Stability against breakup of charges (+5, −1, −1, −1, −2) of masses (∞, 2, 1.5, 1, 1) in a plane

Five point charges move in a continuous plane, with H = Σ pᵢ²/2mᵢ + Σᵢ<ⱼ qᵢqⱼ/rᵢⱼ and ħ = 1. Particles 1 to 5 have charges +5, −1, −1, −1, −2 and masses ∞, 2, 1.5, 1, 1. E is the bottom of the spectrum. Labels such as 12 name groups of particles. Is there a bound state, and by how much?

All bounds are rounded outwards (lower ones down, upper ones up). Percentages come from the printed numbers and, except the first trial function's, are rounded down.

By the HVZ theorem the continuum starts at the lowest breakup into two fragments. A trial energy proves binding only against lower bounds on those. A fragment with no attraction counts as 0, and a pair with attraction −g/r and ν = 1/mᵢ + 1/mⱼ has −2g²/ν. Triples are bounded below by a verified local energy (Barta) or by their pairs, and quadruples by a splitting into triples. Upper bounds come from Gaussians or from their own breakups. Rounded outwards:
12: g = 5, ν = 0.5, energy −100
13: g = 5, ν = 2/3, energy −75
14: g = 5, ν = 1, energy −50
15: g = 10, ν = 1, energy −200
123: [−156.336, −155.952], at least 55% below its pair 12
124: [−135.800, −135.467], at least 35% below its pair 12
125: [−257.209, −256.538], at least 28% below its pair 15
134: [−111.942, −111.722], at least 48% below its pair 13
135: [−238.997, −238.365], at least 19% below its pair 15
145: [−223.204, −222.605], at least 11% below its pair 15
1234: [−181.119, −179.967]
1235: [−283.438, −280.453]
1245: [−270.945, −268.823]
1345: [−253.653, −251.518]

The breakups are:
fragments | their charges | energy
1235 + 4 | +1, −1 | [−283.438, −280.453]
1245 + 3 | +1, −1 | [−270.945, −268.823]
125 + 34 | +2, −2 | [−257.209, −256.538]
1345 + 2 | +1, −1 | [−253.653, −251.518]
135 + 24 | +2, −2 | [−238.997, −238.365]
145 + 23 | +2, −2 | [−223.204, −222.605]
234 + 15 | −3, +3 | −200
1234 + 5 | +2, −2 | [−181.119, −179.967]
123 + 45 | +3, −3 | [−156.336, −155.952]
124 + 35 | +3, −3 | [−135.800, −135.467]
134 + 25 | +3, −3 | [−111.942, −111.722]
345 + 12 | −4, +4 | −100
245 + 13 | −4, +4 | −75
235 + 14 | −4, +4 | −50
2345 + 1 | −5, +5 | 0
The lowest is 1235 + 4. If the lowest breakup has oppositely charged fragments, their 1/r tail binds them. Here every breakup is of that type. So the system is bound whatever a trial function gives.

A first trial function is exp(−Σ aᵢⱼrᵢⱼ²), with a₁₂ = 100, a₁₃ = 27, a₁₄ = 2.2, a₁₅ = 140 and the rest zero. Its kinetic energy is Σaν ≈ (100 × 0.5 + 27 × 2/3 + 2.2 × 1 + 140 × 1) ≈ 210.2. Each ⟨1/r⟩ is √(2π/Ω), where Ω is the pair's resistance in a network of conductances aᵢⱼ: Ω₁₂ = 0.01000, Ω₁₃ = 0.03704, Ω₁₄ = 0.4545, Ω₁₅ = 0.007143, Ω₂₃ = 0.04704, Ω₂₄ = 0.4645, Ω₂₅ = 0.01714, Ω₃₄ = 0.4916, Ω₃₅ = 0.04418, Ω₄₅ = 0.4617. The potential energy is −5 × 25.07 − 5 × 13.02 − 5 × 3.718 − 10 × 29.66 + 11.56 + 3.678 + 2 × 19.15 + 3.575 + 2 × 11.93 + 2 × 3.689 ≈ −417.3. The total, about −207.1, is 27% short of −283.438.

Sums of such Gaussians, with every aᵢⱼ locally optimized as a random search adds terms, under a growing cap on their widths, give in ball arithmetic the upper bounds U. Margins are relative, and rounded down.
Gaussians | U | margin below −283.438 | below −280.453 (no proof) | seconds
1 | −207.7 | −26.8% | −26.0% | 0.05
4 | −261.5 | −7.74% | −6.76% | 0.2
12 | −278.5 | −1.75% | −0.697% | 1.0
35 | −283.589 | 0.0532% | 1.11% | 2.9
100 | −285.193 | 0.619% | 1.69% | 7.5
300 | −285.524 | 0.735% | 1.80% | 36

U first passes −283.438 with 35 Gaussians. The system is bound, by at least 2.08. A separate splitting of H into triples gives E ≥ −291.45, so the binding energy is at most 11.0.

In the last trial state (⟨1/r⟩ is rounded so as to raise the energy, and ⟨r⟩ is uncertified):
pairs | qᵢqⱼ | ⟨1/r⟩ | ⟨r⟩ | ⟨r⟩ of the pair alone
12 | −5 | 32.946 | 0.0653 | 0.0500
13 | −5 | 20.963 | 0.107 | 0.0667
14 | −5 | 9.2748 | 0.253 | 0.100
15 | −10 | 36.312 | 0.0572 | 0.0500
23 | +1 | 13.580 | 0.133 | –
24 | +1 | 7.4447 | 0.268 | –
25 | +2 | 18.614 | 0.0932 | –
34 | +1 | 6.4788 | 0.289 | –
35 | +2 | 14.053 | 0.128 | –
45 | +2 | 7.5815 | 0.265 | –